Quantum energy of scalar vibrations on a three-dimensional net with coordination 4 and 6 at T = 1/10

The infinite net has sites A, B and C in each cell (r₁,r₂,r₃). The bonds are A–A(0,1,0), A–B, A–B(1,0,0), A–B(0,−1,0), A–C(0,0,−1), B–B(0,1,0), B–C, C–C(0,1,0) and their translates, where a bare letter means cell 0. Each site has one displacement u, with mass 2 on A, B and 1 on C. Bonds have energy ½κ(u − u′)², with κ = 1 on every bond. With ħ and Boltzmann's constant 1, bound W, the excess of the quantum over the classical mean energy per mode.

Bounds are rounded outwards (lower ones down, upper ones up), and the gaps between them come from the printed numbers.

W is the mean of g = T(y coth y − 1), y = 5√x, over the eigenvalues x = ω² of D, the matrix of force constants with each row divided by the mass of its site. As a sum of 2Tx/(x + ν²) over Matsubara frequencies ν, g(x) has derivatives of alternating sign. The absolute entries of D map the site weights (1, 1, 2) to (13/2, 13/2, 14), at most 7 times as much, so x ≤ 7.

Each of the two sites A and B has five springs to mass 2 and one spring to mass 1, so Dᵢᵢ = 3 and (D²)ᵢᵢ = 3² + 5×1/4 + 1/2 = 43/4.
Site C has two springs to mass 2 and two springs to mass 1, so Dᵢᵢ = 4 and (D²)ᵢᵢ = 4² + 2×1/2 + 2×1 = 19.

For k = 0, 1, …, the moments mₖ = ⟨xᵏ⟩ begin 1, 10/3, 27/2, 184/3, 2419/8, 12675/8, 278009/32, 1576509/32. The means of (7 − x)xᵏ begin 11/3, 59/6, 199/6, 3047/24, 2129/4, 76891/32.

A Gauss, Radau or Lobatto rule replaces the spectrum by a few weighted nodes with the same moments up to order K, fixing none, one or both ends of x's range as nodes. The others are the roots of a polynomial that is orthogonal under the weight which vanishes at those ends. The rule integrates a Hermite interpolant of g, whose remainder has one sign, so rules with a node at 0 give lower bounds and the others upper bounds.
K = 1: Lobatto gives (11/21) g(0) + (10/21) g(7), so W ≥ 0.582.
   Gauss gives g(10/3), so W ≤ 0.813.
K = 2: Radau gives (43/243) g(0) + (200/243) g(81/20), so W ≥ 0.745.
   Radau gives (242/285) g(59/22) + (43/285) g(7) ≈ 0.610 + 0.185, so W ≤ 0.795.
K = 3: Lobatto gives (299/2786) g(0) + 0.8038 g(199/59) + (799/8988) g(7) ≈ 0 + 0.6577 + 0.1087, so W ≥ 0.766.
   Gauss, from the roots of 86x² − 588x + 799, gives 0.5275 g(1.871) + 0.47246 g(4.9666) ≈ 0.3080 + 0.4792, so W ≤ 0.788.
K = 4: Radau, from the roots of 188x² − 1524x + 2713, gives (171/2713) g(0) + 0.63277 g(2.6399) + 0.30420 g(5.4665) ≈ 0 + 0.45078 + 0.32520, so W ≥ 0.7759.
   Radau, from the roots of 1196x² − 6690x + 7123, gives 0.35689 g(1.4306) + 0.59183 g(4.1630) + (323/6299) g(7) ≈ 0.17775 + 0.54459 + 0.06271, so W ≤ 0.7851.
K = 5: Lobatto, from the roots of 85476x² − 589252x + 883895, gives 0.04551 g(0) + 0.4926 g(2.206) + 0.42657 g(4.6879) + 0.03527 g(7) ≈ 0 + 0.3166 + 0.4191 + 0.0431, so W ≥ 0.7788.
   Gauss, from the roots of 34884x³ − 358324x² + 1019895x − 701828, gives 0.216795 g(1.01328) + 0.59559 g(3.3742) + 0.1876174 g(5.884357) ≈ 0.087445 + 0.487461 + 0.208797, so W ≤ 0.7838.
K = 6: Radau, from the roots of 2807312x³ − 31871940x² + 106684344x − 100286187, gives 0.02753 g(0) + 0.29708 g(1.5881) + 0.5257 g(3.723) + 0.149677 g(6.04221) ≈ 0 + 0.15748 + 0.45460 + 0.16899, so W ≥ 0.7810.
   Radau, from the roots of 3379092x³ − 31301688x² + 79731025x − 47687177, gives 0.1738 g(0.8636) + 0.553766 g(3.06077) + 0.25208 g(5.3390) + 0.02035 g(7) ≈ 0.06339 + 0.42903 + 0.26602 + 0.02489, so W ≤ 0.7834.

Gaps are relative to the last row's midpoint, W ≈ 0.783, and some odd K are skipped.
K | W ≥ | W ≤ | gap/W
6 | 0.7810 | 0.7834 | 0.31%
7 | 0.7816 | 0.7830 | 0.18%
8 | 0.78220 | 0.78288 | 0.087%
10 | 0.78251 | 0.78274 | 0.029%
12 | 0.782611 | 0.782689 | 0.010%
14 | 0.782641 | 0.782670 | 0.0037%
16 | 0.782652 | 0.782663 | 0.0014%
These rules and 16 exact moments took 0.2 s. The Wigner–Kirkwood series begins 25/9 − 75/4 + 115000/567 − 7559375/3024 ≈ −2313, with growing terms. Over a range of T, K = 8 gives:
T | W ≥ | W ≤
2/5 | 0.515101 | 0.515102
1/5 | 0.684814 | 0.684876
1/10 | 0.78220 | 0.78288
1/20 | 0.8314 | 0.8329
1/40 | 0.8561 | 0.8579

Taking diagonal elements on C alone, with moments 1, 4, 19, 99, 2181/4, 6221/2, …, bounds its kinetic energy per coordinate: 0.4853013 ≤ ⟨p²/2m⟩ ≤ 0.4853049, where classically it is 1/20.